Three different atoms in a one-dimensional trap

Atoms A, B and C of masses 1, 2 and 1 move on a continuous line, each in a harmonic trap with ħ = ω = 1. Pairs repel by gδ(x − x′), with g(AB) = 10, g(AC) = 3 and g(BC) = 1. E is the third level of odd parity of the internal motion, without the centre of mass's ½.

Bounds are rounded outwards (lower ones down, upper ones up). Gaps come from the printed numbers.

In mass-scaled coordinates this is a plane oscillator, where a pair of reduced mass μ makes a δ line of strength γ = g√μ: 10√(2/3) = 8.1650 for AB, 3√(1/2) = 2.1213 for AC and 1√(2/3) = 0.81650 for BC. Each ordering fills a wedge of angle φ, with cos²φ = (2/3) × (1/2)/1² = 1/3 (54.736°) for BAC, cos²φ = (2/3) × (2/3)/2² = 1/9 (70.529°) for ABC and cos²φ = (1/2) × (2/3)/1² = 1/3 (54.736°) for ACB. Free levels are 2, 2, 4, 4, 4, 4, 6, 6, …, and hard cores on all three pairs give 1 + 180°/54.736° in ACB, so 4 ≤ E ≤ 4.289.

Weinstein weakens each line by letting it act on only n Hermite modes. With G their free resolvent, each negative eigenvalue of 1/γ + G(ε) is a level lifted above ε. One mode for each line lifts this level by less than 0.01.

Rayleigh–Ritz with polynomials in each wedge's polar coordinates gives upper bounds. Gaps are relative to the shift from 4, about 0.0863.
n | trial functions | lower | upper | gap | time
1 | hard cores | 4.00 | 4.29 | 336% | 0.12 s
2 | 18 | 4.08 | 4.23 | 174% | 0.13 s
4 | 60 | 4.086265 | 4.086332 | 0.078% | 0.18 s
8 | 126 | 4.0862925 | 4.0862953 | 0.0032% | 0.24 s
16 | 270 | 4.08629485 | 4.08629519 | 0.00039% | 0.47 s
So 4.08629485 ≤ E ≤ 4.08629519. Eight modes give 4.015 without AB (whose trial ⟨V⟩ is 0.017), 4.059 without AC (whose trial ⟨V⟩ is 0.021) and 4.045 without BC (whose trial ⟨V⟩ is 0.032).

The same methods enclose the other low levels of this symmetry.
level | free | bounds (lower at n = 8) | all cores hard
lowest | 2 | [2.697628, 2.697661] | 1 + 180°/70.529° ≈ 3.552 in ABC
second | 2 | [3.407900, 3.407973] | 1 + 180°/54.736° ≈ 4.289 in BAC
fourth | 4 | [4.629573, 4.629671] | 3 + 180°/70.529° ≈ 5.552 in ABC
fifth | 4 | [5.276763, 5.276782] | 1 + 360°/70.529° ≈ 6.104 in ABC
sixth | 4 | [5.33288, 5.33318] | 3 + 180°/54.736° ≈ 6.289 in BAC

Scaling all couplings:
g(AB), g(AC), g(BC) | lower at n = 16 | upper
1, 0.3, 0.1 | 4.0100091 | 4.0100092
5, 1.5, 0.5 | 4.0471757 | 4.0471759
20, 6, 2 | 4.1413427 | 4.1413436
100, 30, 10 | 4.2467689 | 4.2467704